Weighted clusters for the spin-1 bilinear-biquadratic model on a modulated simple cubic lattice, J = (−0.5, −0.2, −1), b = 4

Spins 1 sit on an infinite simple cubic lattice with a periodic pattern of couplings. Its 3D cell has eight sites (A1 to A6, B1, B2), and A6(−1,0,0) is A6 shifted by (−1,0,0) cells. Each cell's 24 bonds form three symmetry classes:
class 1, J₁ = −0.5: A1–A6, A1–A6(−1,0,0), A2–A3, A2–A3(0,1,0), A4–A5, A4–A5(0,0,−1) (making chains)
class 2, J₂ = −0.2: A1–B1, A1–B1(0,1,0), A2–B2, A2–B2(−1,0,0), A3–B1, A3–B1(0,0,1), A4–B1, A4–B1(1,0,0), A5–B2, A5–B2(0,−1,0), A6–B2, A6–B2(0,0,−1) (making separate nets)
class 3, J₃ = −1: A1–A2, A1–A2(0,0,−1), A3–A5, A3–A5(−1,0,0), A4–A6, A4–A6(0,−1,0) (making chains)
H = Σ J [Sᵢ·Sⱼ + b (Sᵢ·Sⱼ)²] counts each bond once, with b = 4 and ħ = 1. Bound the ground-state energy per site, e.

Bounds are rounded outwards (lower ones down, upper ones up), and a tiny safety margin can shift even round values. Unless stated otherwise, gaps and percentages come from the printed numbers.

Let c₁, c₂, c₃ be the means of ⟨S·S⟩ over each class and q₁, q₂, q₃ those of ⟨(S·S)²⟩ over each class. Then e = −0.375 c₁ − 0.3 c₂ − 0.75 c₃ − 1.5 q₁ − 1.2 q₂ − 3q₃. One bond has S·S = −2, −1, 1 at total spin 0, 1, 2, with levels −7, −1.5, −2.5 in class 1; −2.8, −0.6, −1 in class 2; −14, −3, −5 in class 3. Term by term, e ≥ −(3/4) × 7 − (3/2) × 2.8 − (3/4) × 14 = −19.9500.

Any state bounds e from above. These repeat a unit along the given cell vectors, perhaps with commuting or disjoint gates on top, so that interval arithmetic can evaluate them on the infinite lattice.
optimized unit | repeated by | e ≤
eight unentangled spins | (1,0,0) (0,1,0) (0,0,1) | −11.4 + 10⁻⁶
three 8-site clusters | (1,1,−1) (1,0,1) (0,1,1) | −12.0420
one 10-site and one 6-site cluster joined by four 3-site gates | (1,1,0) (1,0,1) (0,1,1) | −12.1912

For Anderson's cluster bound, spread one cell's total couplings, −3 for c₁, −2.4 for c₂, −6 for c₃, −12 for q₁, −9.6 for q₂ and −24 for q₃, over the matching terms in a cluster, to make an operator W. Averaged over its symmetry copies, ⟨W⟩ = 8e in the ground state, so e ≥ λ/8 for its lowest eigenvalue λ. The weights can be tuned, and other terms added with weights that cancel over equivalent places, since neither changes that average. These are five of 35 clusters tried with tuned weights, each the best trade-off of bound and simplicity in its size range, except IV, picked as a weaker contrast:
I, a square with one of its 16 neighbours: A1, A2, A3, B1, A1(0,0,1)
II, A1 with five of its six neighbours: A1, A6(−1,0,0), A2, A2(0,0,−1), B1, B1(0,1,0)
III, A1 with its six neighbours: A1, A2, A2(0,0,−1), A6, A6(−1,0,0), B1, B1(0,1,0)
IV, a hexagon with two of its 20 neighbours: A1, A2, A3, A5, A4, A6, B1, B2
V, a class-2 bond with eight of its ten neighbours: A1, B1, A1(0,−1,0), B1(0,1,0), A4, A4(−1,0,0), A6, A6(−1,0,0), A2, A2(0,0,−1)

The table has certified lower bounds on e, with the number of free weights in brackets. The gap is from a row's best bound to the best trial state's energy, relative to 4.5912, that state's depth below the infinite-temperature energy −7.6.
cluster | sites | bonds by class | equal weights | tuned weights | added pair terms | added four-site terms | gap | seconds
I | 5 | 1+2+2 | −14.0645 | −14.0632 (4) | −13.9998 (6) | −13.9998 (7) | 39% | 0.1
II | 6 | 1+2+2 | −13.3575 | none free | −13.3575 (2) | none free | 25% | 0.2
III | 7 | 2+2+2 | −13.0462 | none free | −13.0202 (2) | none free | 18% | 0.5
IV | 8 | 3+6+3 | −14.5173 | none free | none free | none free | 51% | 0.1
V | 10 | 2+5+4 | −13.9264 | −12.9834 (8) | −12.8493 (22) | not run | 14% | 18
On V, tuned weights close 54% of the gap from −13.9264 and added pair terms 7.7%. The 7 sites of III beat the 8 of IV by 1.4971.

Number the sites of III from 1 to 7. Each row's terms share its weight evenly.
for | terms | weight
c₁ | 1–4, 1–5 | −3
c₂ | 1–6, 1–7 | −2.4
c₃ | 1–2, 1–3 | −6
q₁ | 1–4, 1–5 | −12
q₂ | 1–6, 1–7 | −9.6
q₃ | 1–2, 1–3 | −24
For total Sᶻ = 0, 1, 2, 3, 4, W's lowest levels are −104.3691, −104.3691, −102.8911, −102.8911, −99.7036, and no other sector goes below the least of them. Interval Cholesky factorization proves W ≥ −104.3692, so e ≥ −13.0462.

That optimum still tells apart operators that the lattice makes equivalent. Added terms equalize the sets (a) and (b) in turn.
set | added terms | mean just before its turn | weight
(a) | (S·S)² on 2–6, 2–7, 3–6, 3–7 | 2.186 | −5.2
(a) | (S·S)² on 4–6, 4–7, 5–6, 5–7 | 2.309 | 5.2
(b) | S·S on 2–6, 2–7, 3–6, 3–7 | −0.286 | −5.1
(b) | S·S on 4–6, 4–7, 5–6, 5–7 | −0.245 | 5.1
The six earlier weights are now −3, −2.4, −6, −12, −9.6, −24. With this rounding, W ≥ −104.1620, so e ≥ −13.0203, a gain of 0.0259. With unrounded weights, the two steps bring 22% and 78% of the gain. The table's −13.0202 comes from a separate certificate, with the weights tuned to seven decimals.

The best lower bound is the table's entry for V with added pair terms, whose certificate isn't printed. So −12.8493 ≤ e ≤ −12.1912, which is 0.7912 to 1.4493 below the unentangled state's −11.4.
uncertified mean | optimum of cluster V | best trial state | difference × coefficient in e
c₁ | −0.2452 | −0.0513 | −0.0727
c₂ | −0.1774 | −0.0335 | −0.0432
c₃ | −0.7040 | −0.6248 | −0.0594
q₁ | 2.0606 | 1.8590 | 0.3024
q₂ | 2.1029 | 1.9253 | 0.2131
q₃ | 2.6360 | 2.5301 | 0.3177
The last column adds up to 0.6579, which differs from cluster V's gap of 0.6581 owing to rounding.

Reusing cluster III, without added terms, at other values of b gives these bounds, beside some of its uncertified means:
b | e ≥ | q₁ | q₂ | q₃
1 | −2.8501 | 1.63 | 1.63 | 1.63
2 | −6.2098 | 2.18 | 2.11 | 2.60
3 | −9.6224 | 2.14 | 2.06 | 2.67
5 | −16.4745 | 2.10 | 2.02 | 2.71
6 | −19.9050 | 2.10 | 2.01 | 2.72
8 | −26.7694 | 2.08 | 2.00 | 2.74
Used as a trial state at another b, the original ground state has energy e + (−0.375 q₁ − 0.3 q₂ − 0.75 q₃)(b − 4), which can't be below that row's bound. Since e ≤ −12.1912, b = 8 gives 0.375 q₁ + 0.3 q₂ + 0.75 q₃ ≤ (−26.7694 + 12.1912)/(−4) ≤ 3.645 and b = 1 gives 0.375 q₁ + 0.3 q₂ + 0.75 q₃ ≥ (−2.8501 + 12.1912)/3 ≥ 3.113.